A moment hierarchy for spins 5/2 on a sawtooth ring of 6 triangles

All 12 sites have spin s = 5/2. H = Σ J Sᵢ·Sⱼ over 18 bonds:
J = 1 on the path 1–2–…–12, 1–3, 1–11, 1–12, 3–5, 5–7, 7–9, 9–11
It has 2.2×10⁹ states and 12 site symmetries. Enclose its ground-state energy E₀.

Bounds are rounded outwards (lower ones down, upper ones up). Gaps and percentages come from the printed bounds.

Luttinger–Tisza. As a matrix, J + diag(μ) ⪰ 0 for μ = 2 on {1,3,5,7,9,11} and 1 on {2,4,6,8,10,12}. Then H + ½Σ μSᵢ² is a sum of squares, and E₀ ≥ −½Σ μ s(s+1) = −½(6×2×8.75 + 6×1×8.75) ≥ −78.750. With s² instead, unentangled states have ⟨H⟩ ≥ −56.250.

Or split H into solvable pieces and their symmetry images, and add up the minima. S(A) sums the spins on the sites A:
  0.5 S(1,2,3)² ≥ 0.5×(1/2)×(3/2) = 0.375; likewise S(1,11,12)², S(3,4,5)², S(5,6,7)², S(7,8,9)² and S(9,10,11)²
Subtract the squares' s(s+1) terms, 9×8.75 = 78.75. So E₀ ≥ 6×0.375 − 78.75 = −76.5. Luttinger–Tisza's optimum would make 0.5 S(1,2,3)² ≈ 0.00, below its minimum.

From above, couple spins of sizes a and b to c (a ⊗ b → c), step by step. In a coupled state Sᵢ acts as gᵢS(A) (projection theorem), with g = 1 at first. Joining A to B adds the energy K times the product S(A)·S(B), where K = Σ J gᵢgⱼ over the bonds between them:
  Align S(1,4,7,10) to 10: g = 1/4.
  Align S(2,5,9,12) to 10: g = 1/4.
  Align S(3,6,8,11) to 10: g = 1/4.
  S(1,4,7,10) with S(2,5,9,12), 10 ⊗ 10 → 10: product (110 − 110 − 110)/2 = −55, K = 6×1×(1/4)×(1/4) = 0.375, energy −20.625; g scales by 1/2 and 1/2.
  S(1,2,4,5,7,9,10,12) with S(3,6,8,11), 10 ⊗ 10 → 0: product (0 − 110 − 110)/2 = −110, K = 12×1×(1/8)×(1/4) = 0.375, energy −41.25.
So E₀ ≤ −20.625 − 41.25 = −61.875, with S = 0.

Matrix-product states of spin 0 keeping 10, 30, 100 and 300 multiplets (18 s) certify E₀ ≤ −66.689, −67.708, −67.845 and −67.864. From below, minimize ⟨H⟩ over moments that obey ⟨O†O⟩ ≥ 0 for O in a growing span of operators, and two commutator conditions that any ground state meets. Quadratics are Sᵢ·Sⱼ, Sᵢ×Sⱼ and the symmetric traceless tensors SᵢᵃSⱼᵇ (also with i = j). Gaps are relative to the best trial energy, −67.864:
  the identity and the 12 spins, which is Luttinger–Tisza with the best μ (9 moments, <0.1 s): E₀ ≥ −78.750, gap 16%
  + quadratics on the 18 bonds (76 moments, <0.1 s): E₀ ≥ −71.355, gap 5.1%
  + quadratics on 42 pairs within distance 2 (192 moments, 0.2 s): E₀ ≥ −71.025, gap 4.7%
  + quadratics on all 66 pairs (223 moments, 0.3 s): E₀ ≥ −70.909, gap 4.5%
  + ⟨[H, Sᵢ·Sⱼ×Sₖ]⟩ = 0 (223 moments, 0.2 s): E₀ ≥ −70.869, gap 4.4%
  + ⟨[O†, [H, O]]⟩ ≥ 0 (223 moments, 0.9 s): E₀ ≥ −70.220, gap 3.5%
  + Sᵢ(Sⱼ·Sₖ) and Sᵢ·Sⱼ×Sₖ on connected sites (821 moments, 2 s): E₀ ≥ −69.085, gap 1.8%
So −5.7571 ≤ E₀/12 ≤ −5.6553. Entanglement gains at least −56.25 + 67.864 = 11.614, and the enclosure's width, 1.221, is 11% of that.

The quadratics gain 7.841 in reaching −70.909. That bound falls to −72.203 (17% of the gain lost) without Sᵢ·Sⱼ, falls to −78.746 (over 99% of the gain lost) without Sᵢ×Sⱼ and falls to −70.945 (under 1% of the gain lost) without the tensors.

Uncertified mean ⟨Sᵢ·Sⱼ⟩ in the last relaxation (trial state in brackets), for 60 of the 66 pairs:
  distance 1: −4.42 (−4.29) on 12 pairs like 1–2, −2.68 (−2.74) on 6 pairs like 1–3
  distance 2: 1.88 (2.75) on 12 pairs like 1–4, 0.33 (−0.45) on 6 pairs like 1–5, 1.41 (0.30) on 6 pairs like 2–4
  distance 3: 0.61 (0.19) on 12 pairs like 1–6, −0.95 (0.32) on 3 pairs like 1–7
  distance 4: −1.21 (−0.54) on 3 pairs like 2–8
The pieces' gap of 13% arises as the trial state's unrounded correlations give 0.5 S(1,2,3)² ≈ 1.8 against 0.375.

With ⟨H⟩ at most the trial energy, quadratics and commutators certify that in any ground state ⟨Sᵢ·Sⱼ⟩, averaged over the 6 pairs like 1–3, is in [−4.86, −0.1], out of [−8.75, 6.25]. Likewise S(S+1) ≤ 77.7, so the total spin is at most 8.